Exactly solvable pieces for the mixed-spin (5/2, 3/2) Heisenberg model on a bond-depleted kagome lattice, J = (−1/2, 1/2, 1)

Spins 5/2 (A sites) and 3/2 (B sites) sit on an infinite kagome lattice with 1/6 of its bonds removed. Its 2D cell has nine sites (A1 to A3, B1 to B6), and B5(−1,1) is B5 shifted by (−1,1) cells. Each cell's 15 bonds form three symmetry classes:
class 1, J₁ = −1/2: A1–B1, A1–B5(−1,1), A2–B4(1,0), A2–B6, A3–B2(0,−1), A3–B3 (making three-site paths)
class 2, J₂ = 1/2: A1–B3, A1–B4, A2–B1, A2–B2, A3–B5, A3–B6 (making three-site paths)
class 3, J₃ = 1: B1–B2, B3–B4, B5–B6 (making dimers)
H = Σ J Sᵢ·Sⱼ counts each bond once, with ħ = 1. Bound the ground-state energy per site, e.

Decimal bounds are rounded outwards (lower ones down, upper ones up). Gaps and percentages come from the printed numbers.

Let cₖ be the mean of ⟨S·S⟩ over class k. The classes have 2/3, 2/3 and 1/3 bonds per site, so e = −(1/3)c₁ + (1/3)c₂ + (1/3)c₃. An operator inequality on a small piece, averaged over its symmetry copies, constrains c₁, c₂ and c₃ in any state. Minimizing e under such constraints gives a lower bound. A piece's sites are numbered as listed, and a sum of spins shares its letter with its quantum number.

Single bonds allow −21/4 ≤ c₁, c₂ ≤ 15/4 for spins 3/2 and 5/2 and −15/4 ≤ c₃ ≤ 9/4 for spins 3/2 and 3/2, so e ≥ −17/4, with the optimum c = (15/4, −21/4, −15/4).

Stars.
(a) On the two-arm star {B1, B2, A2}, K = S₂+S₃ and T = S₁+K give S₁·K = (1/2)T(T+1) − (1/2)K(K+1) − 15/8, with minimum −15/2 at (K, T) = (4, 5/2) (next −6 at (3, 3/2), then −9/2 at (2, 1/2)). Its bonds 1–3 (class 2) and 1–2 (class 3) give c₂ + c₃ ≥ −15/2, which the last optimum's −9 violates.
By c₁ ≤ 15/4 and (a), e = (1/3)(−c₁) + (1/3)(c₂ + c₃) ≥ −5/4 − 5/2 = −15/4, now at c = (15/4, −5, −5/2).

Simplices.
(b) On the triangle {B1, B2, A2}, T = S₁+S₂+S₃ gives S₁·S₂ + S₁·S₃ + S₂·S₃ = (1/2)T(T+1) − 65/8, with minimum −31/4 at T = 1/2 (next −25/4 at 3/2, then −15/4 at 5/2). Its bonds 1–3, 2–3 (class 2) and 1–2 (class 3) give 2c₂ + c₃ ≥ −31/4, which the last optimum's −25/2 violates.
By c₁ ≤ 15/4, c₃ ≥ −15/4 and (b), e = (1/3)(−c₁) + (1/6)c₃ + (1/6)(2c₂ + c₃) ≥ −5/4 − 5/8 − 31/24 = −19/6, now at c = (15/4, −2, −15/4).

Pieces with weighted inner bonds.
(c) On the triangle {A1, B3, B4}, K = S₂+S₃ and T = S₁+K give 2S₁·K + 7S₂·S₃ = T(T+1) + (5/2)K(K+1) − 35, with minimum −105/4 at (K, T) = (0, 5/2) and (1, 3/2) (next −85/4 at (1, 5/2), then −77/4 at (2, 1/2)). Its bonds 1–2, 1–3 (class 2) and 2–3 (class 3), counted with their weights, give 4c₂ + 7c₃ ≥ −105/4, which the last optimum's −137/4 violates.
(d) On the triangle {A1, B3, B4}, K = S₂+S₃ and T = S₁+K give 4S₁·K + 7S₂·S₃ = 2T(T+1) + (3/2)K(K+1) − 175/4, with minimum −133/4 at (K, T) = (1, 3/2) and (2, 1/2) (next −109/4 at (2, 3/2), then −105/4 at (0, 5/2)). Its bonds 1–2, 1–3 (class 2) and 2–3 (class 3), counted with their weights, give 8c₂ + 7c₃ ≥ −133/4, which the last optimum's −169/4 violates.
By c₁ ≤ 15/4, (c) and (d), e = (1/3)(−c₁) + (1/84)(4c₂ + 7c₃) + (1/28)(8c₂ + 7c₃) ≥ −5/4 − 5/16 − 19/16 = −11/4, now at c = (15/4, −7/4, −11/4).

Trial states give upper bounds.
Point the spins in a plane, with A1 at 0°, A2 at 120°, A3 at 240°, B1 at 0°, B2 at 240°, B3 at 240°, B4 at 120°, B5 at 0°, B6 at 120° in every cell. Then c₁ = (15/4)cos 0°, c₂ = (15/4)cos 120° and c₃ = (9/4)cos 120°, so e ≤ −9/4 = −2.25.
Put A3, B2 and B3 down and A1, A2, B1, B4, B5 and B6 up in every cell. Then 0 of 6, 4 of 6 and 2 of 3 bonds are antiparallel, so c = (15/4, −5/4, −3/4) and e ≤ −23/12 < −1.9166.
On each antiparallel bond, with i up and j down, now apply exp(−2iθ SˣᵢSʸⱼ), and write s = sin θ, u = cos θ. These gates commute, and a partner of spin S shortens a site's mean spin by u^(2S). Summing 2S over a site's partners gives m = 3 (A1, A2, B1, B4), 6 (A3), 8 (B2, B3) and 5 (B5, B6). With g = uᵐ⁻¹, a gated bond's ⟨S·S⟩ is multiplied by gᵢgⱼ + s(gᵢ + gⱼ), and any other's by u^(2S) for each partner that its ends don't share:
  c₁ = (5/4)u⁶ + (5/4)u⁸ + (5/4)u¹⁴
  c₂ = 5/4 − (5/2)u⁹ − (5/4)su² − (5/4)su⁴ − (5/4)su⁵ − (5/4)su⁷
  c₃ = 3/4 − (3/2)u⁹ − (3/2)su² − (3/2)su⁷
At s = 0.11, c ≈ (3.5437, −1.6519, −0.9912) and e ≤ −2.0622.

Each row keeps the pieces above it, except in the last column. Gaps run from the exact fractions above to the −9/4 of the coplanar state, relative to its magnitude.
pieces added | inequalities kept for these pieces (the strongest for each left side) | e ≥ | gap | e ≥ from these and single bonds
single bonds | 6 | −4.2500 | 89% | −4.2500
stars | 8 | −3.7500 | 67% | −3.7500
simplices | 1 | −3.1667 | 41% | −3.1667
pieces with weighted inner bonds | 28 | −2.7500 | 22% | −2.7500
Of the inequalities kept in all rows together, 33 aren't printed above, as no bound in the table needs them.

So −2.7500 ≤ e ≤ −2.2500. The coplanar state, with c = (15/4, −15/8, −9/8), leaves slack 0 in c₁ ≤ 15/4, 87/8 in (c) and 83/8 in (d). Multiplied by 1/3, 1/84 and 1/28, that is 0%, 26% and 74% of the gap of 1/2. With e ≤ −9/4, the inequalities above force c₁ ≥ 2.250; −4.750 ≤ c₂ ≤ 0.750; c₃ ≤ 1.750.